Two-electron density-matrix bounds for singlet nitroxyl (HNO), (12e, 9o)

The model geometry, chosen for the singlet, is Cs, with these bond lengths in Å: N–O 1.19; N–H 1.07. Angle: H–N–O 109°. H is the Coulomb Hamiltonian of 12 electrons in the 9 natural orbitals of a ¹A′ CASSCF/cc-pVTZ solution, with 2 inner orbitals (2 a′) kept full. This finite model is defined by its integrals in double precision, and its lower bounds say nothing about the continuum.

Orbitals (Cs labels; main atomic weights):
1 (a′): mainly s; O 2s 74%, N 2s 18%
2 (a′): mixed; O 2p 46%, N 2s 22%, N 2p 20%
3 (a′): nonbonding; O 2p 54%, N 2s 34%
4 (a′): σ(N–O, N–H); N 2p 53%, O 2p 25%
5 (a′): σ(N–O, N–H); N 2p 43%, O 2p 34%
6 (a″): π(N–O); O 2p 57%, N 2p 42%
7 (a″): π*(N–O); N 2p 56%, O 2p 42%
8 (a′): σ*(N–H); H 1s 52%, N 2p 28%
9 (a′): σ*(N–O); N 2p 40%, O 2p 30%

The determinant Φ with occupations |222222000⟩ lies at −129.8336 hartree. E is H's lowest singlet eigenvalue, in millihartree (mEh) from there, and −E will be called the correlation energy. How closely does each positivity condition bound E, and what does it forbid?

Energy bounds are rounded outwards (lower ones down, upper ones up). The gaps and percentages that follow come from the printed numbers, and are rounded down where marked ≥.

⟨H⟩ is linear in the one- and two-electron density matrices (the moments), so its minimum under conditions that every state obeys is a lower bound, here certified in interval arithmetic. The minimizing moments are called the optimum. With annihilators a, occupations n = a†a and their total N, ⟨B†B⟩ ≥ 0 for any linear combination B of monomials aa (D), a†a† (Q) or a†a (G). For aaa (T1) or a†aa (T2), the three-electron terms cancel in ⟨B†B + BB†⟩ ≥ 0. The moments are spin-invariant, and obey the sum rules ⟨X(N − 12)⟩ = ⟨XS_z⟩ = 0 for X = 1 or a†a. So the 12 electrons form 21 singlet and 45 triplet pairs, and the 6 holes 6 and 9. The 990 distinct moments fill blocks of these sizes.
operators | A′ | A″
D, Q, spin 0 | 31 | 14
D, Q, spin 1 | 22 | 14
G, spin 0 | 53 | 28
G, spin 1 | 53 | 28
T1, spin 1/2 | 140 | 100
T1, spin 3/2 | 42 | 42
T2, spin 1/2 | 427 | 302
T2, spin 3/2 | 182 | 142

H couples Φ by V = 205 mEh to a function with occupations |222220200⟩ that lies Δ = 823 above it, so those two alone reach about Δ/2 − √(V² + Δ²/4) = −48. Full CI (1,316 ¹A′ functions) gives a state Ψ with the leading weights |222222000⟩ 0.925, |222220200⟩ 0.031, |222211101⟩ 0.0081, |222112020⟩ 0.0049, |222121101⟩ 0.0045, |222022020⟩ 0.0038 and occupations 1.998, 1.996, 1.989, 1.975, 1.972, 1.917, 0.091, 0.033, 0.029. Ψ proves E ≤ −137.427 and is numerically exact, so a lower bound's gap to that is its own slack. Among cheaper upper bounds, CISD (106 functions) gives −129.4, CISDT (396 functions) gives −131.3 and CISDTQ (891 functions) gives −137.240.

In the ladder, Pauli caps each spin orbital at one electron. An eigenvalue is the least value of a condition's mean square over B with coefficients of norm 1, and the last column has those below −10⁻⁵ of the next two conditions, at each optimum.
conditions | E ≥ | gap | gap over −E | seconds | eigenvalues
D | −14654 | 14516.573 | 10563% | 0.7 | Q −4.7, G −29
D+Pauli | −10988 | 10850.573 | 7896% | 0.9 | Q −1.0, G −8.7
DQ | −732 | 594.573 | 433% | 1.0 | G −1.2, T1 −0.26
DG | −200.7 | 63.273 | 46% | 1.1 | Q −0.15, T1 −0.13
DQG | −152.37 | 14.943 | 11% | 1.4 | T1 −0.0058, T2 −0.011
DQG+T1 | −147.87 | 10.443 | 7.6% | 2.5 | T2 −0.0046
DQG+T2 | −138.071 | 0.644 | 0.47% | 23 | T1 −0.00002
DQG+T1+T2 | −138.070 | 0.643 | 0.47% | 22 | –

D alone lets orbital 1 [mainly s] hold 5.29 electrons, and Pauli closes 25% of the D gap.

The D+Pauli optimum violates Q, for example on orbitals 1 [mainly s] and 5 [σ(N–O, N–H)]. Take B₁ = a†₅↑a†₅↓ and B₂ = a†₁↑a†₁↓.
rounded mean of | Ψ | D+Pauli
B₁†B₁ = (1−n₅↑)(1−n₅↓) = 1 − n₅↑ − n₅↓ + n₅↑n₅↓ | 0.005 | 0.154
B₂†B₂ = (1−n₁↑)(1−n₁↓) = 1 − n₁↑ − n₁↓ + n₁↑n₁↓ | 0.001 | −0.154
B₁†B₂ = a₅↓a₅↑a†₁↑a†₁↓ = a†₁↑a†₁↓a₅↓a₅↑ | 0.001 | −0.833
The last column's −0.154 for B₂ is already impossible, and the cross term makes it worse. For B = B₁ + B₂, ⟨B†B⟩ = 0.154 − 0.154 − 2×0.833 = −1.666, against 0.008 in Ψ. In all, Q closes 95% of the D+Pauli gap. Imposing this 2×2 block alone gives E ≥ −10938, or 0.5% of the gain from Q. All of Q on these 2 orbitals gives E ≥ −10890, or 1.0% of that gain.

The DQ optimum violates G, for example on orbitals 8 [σ*(N–H)] and 9 [σ*(N–O)]. For B = a†₈↑a₉↓, B†B = (1−n₈↑)n₉↓ = n₉↓ − n₈↑n₉↓ has the mean 0.013 in Ψ, but −0.075 in that optimum. In all, G closes 97% of the DQ gap. Imposing this inequality alone gives E ≥ −725, or 1.2% of the gain from G. All of G on these 2 orbitals gives E ≥ −720, or 2.1% of that gain.

The DG optimum violates Q, for example on orbitals 6 [π(N–O)] and 7 [π*(N–O)]. For B = a†₆↑a†₇↑, B†B = (1−n₆↑)(1−n₇↑) = 1 − n₆↑ − n₇↑ + n₆↑n₇↑ has the mean 0.001 in Ψ, but −0.030 in that optimum. In all, Q closes 76% of the DG gap. Imposing this inequality alone gives E ≥ −195.1, or 12% of the gain from Q. All of Q on these 2 orbitals gives E ≥ −193.8, or 14% of that gain.

The DQG optimum violates T1, for example on orbitals 3 [nonbonding], 4, 5 [σ(N–O, N–H)], 8 [σ*(N–H)] and 9 [σ*(N–O)]. Take B₁ = a₉↑a₅↑a₃↑ and B₂ = a₈↑a₅↑a₄↑ (braces are anticommutators).
rounded mean of | Ψ | DQG
{B₁†, B₁} = n₃↑n₅↑n₉↑ + (1−n₃↑)(1−n₅↑)(1−n₉↑) = 1 − n₃↑ − n₅↑ − n₉↑ + n₃↑n₅↑ + n₃↑n₉↑ + n₅↑n₉↑ | 0.0058 | 0.0054
{B₂†, B₂} = n₄↑n₅↑n₈↑ + (1−n₄↑)(1−n₅↑)(1−n₈↑) | 0.0034 | 0.0006
{B₁†, B₂} = [n₅↑ + (1−n₅↑)]a†₃↑a†₉↑a₈↑a₄↑ = a†₃↑a†₉↑a₈↑a₄↑ | 0.0029 | 0.0044
In the last column the cross term's size exceeds the Cauchy–Schwarz limit √(0.0054×0.0006) = 0.0018. For B = B₁ − B₂, ⟨B†B + BB†⟩ = 0.0054 + 0.0006 − 2×0.0044 = −0.0028, against 0.0034 in Ψ. In all, T1 closes 30% of the DQG gap. Imposing this 2×2 block alone gives E ≥ −152.04, or 7.3% of the gain from T1. All of T1 on these 5 orbitals gives E ≥ −151.19, or 26% of that gain.

The DQG optimum violates T2, for example on orbitals 4, 5 [σ(N–O, N–H)], 8 [σ*(N–H)] and 9 [σ*(N–O)]. Take B₁ = a†₉↑a₈↑a₅↑ and B₂ = a†₉↑a₈↑a₄↑.
rounded mean of | Ψ | DQG
{B₁†, B₁} = n₅↑n₈↑(1−n₉↑) + (1−n₅↑)(1−n₈↑)n₉↑ = n₉↑ + n₅↑n₈↑ − n₅↑n₉↑ − n₈↑n₉↑ | 0.0182 | 0.0133
{B₂†, B₂} = n₄↑n₈↑(1−n₉↑) + (1−n₄↑)(1−n₈↑)n₉↑ | 0.0133 | 0.0081
{B₁†, B₂} = [n₈↑(1−n₉↑) − (1−n₈↑)n₉↑]a†₅↑a₄↑ = (n₈↑ − n₉↑)a†₅↑a₄↑ | 0.0115 | 0.0119
In the last column the cross term's size exceeds the Cauchy–Schwarz limit √(0.0133×0.0081) = 0.0104. For B = B₁ − B₂, ⟨B†B + BB†⟩ = 0.0133 + 0.0081 − 2×0.0119 = −0.0024, against 0.0085 in Ψ. In all, T2 closes 96% of the DQG gap. Imposing this 2×2 block alone gives E ≥ −152.25, or 0.8% of the gain from T2. All of T2 on these 4 orbitals gives E ≥ −151.41, or 6.7% of that gain.

The DQG+T1 optimum violates T2, for example on orbitals 2 [mixed] and 3 [nonbonding]. Take B₁ = a†₃↓a₃↑a₂↑ and B₂ = a†₂↓a₃↑a₂↑.
rounded mean of | Ψ | DQG+T1
{B₁†, B₁} = n₂↑n₃↑(1−n₃↓) + (1−n₂↑)(1−n₃↑)n₃↓ = n₃↓ + n₂↑n₃↑ − n₂↑n₃↓ − n₃↑n₃↓ | 0.00275 | 0.00405
{B₂†, B₂} = n₂↑(1−n₂↓)n₃↑ + (1−n₂↑)n₂↓(1−n₃↑) | 0.00100 | 0.00090
{B₁†, B₂} = −[n₂↑n₃↑ − (1−n₂↑)(1−n₃↑)]a†₂↓a₃↓ = (1 − n₂↑ − n₃↑)a†₂↓a₃↓ | −0.00116 | −0.00231
In the last column the cross term's size exceeds the Cauchy–Schwarz limit √(0.00405×0.00090) = 0.00191. For B = B₁ + 2B₂, ⟨B†B + BB†⟩ = 0.00405 + 4×0.00090 − 4×0.00231 = −0.00159, against 0.00211 in Ψ. In all, T2 closes 94% of the DQG+T1 gap. Imposing this 2×2 block alone gives E ≥ −147.85, or 0.2% of the gain from T2. All of T2 on these 2 orbitals gives E ≥ −147.85, or 0.2% of that gain.

The optima's moments, here and above, are uncertified. In this selection, n with no arrow counts both spins, and S is an orbital's spin.
rounded mean of | Ψ | DQG+T1+T2 | DQG+T1 | DQG | DQ
n₁ | 1.998 | 1.998 | 1.996 | 1.996 | 1.984
n₂ | 1.996 | 1.995 | 1.992 | 1.991 | 1.809
n₃ | 1.989 | 1.989 | 1.982 | 1.980 | 1.702
n₄ | 1.975 | 1.975 | 1.969 | 1.967 | 1.801
n₅ | 1.972 | 1.971 | 1.969 | 1.967 | 1.796
n₆ | 1.917 | 1.916 | 1.912 | 1.908 | 1.710
n₇ | 0.091 | 0.092 | 0.111 | 0.121 | 0.516
n₈ | 0.033 | 0.034 | 0.036 | 0.034 | 0.393
n₉ | 0.029 | 0.030 | 0.034 | 0.035 | 0.290
a†₇↑a†₇↓a₆↓a₆↑ | −0.174 | −0.173 | −0.180 | −0.183 | −0.328
a†₈↑a†₈↓a₄↓a₄↑ | −0.063 | −0.063 | −0.067 | −0.068 | −0.084
a†₈↑a†₈↓a₅↓a₅↑ | −0.051 | −0.052 | −0.055 | −0.063 | −0.073
S₆·S₇ | −0.011 | −0.011 | −0.011 | −0.010 | 0.000
S₅·S₉ | −0.007 | −0.007 | −0.007 | −0.006 | −0.004

So −138.070 ≤ E ≤ −137.427. CISD provably holds at least 129.4/152.37 ≥ 84.9% of the correlation energy by DQG, and 129.4/138.070 ≥ 93.7% by DQG+T1+T2.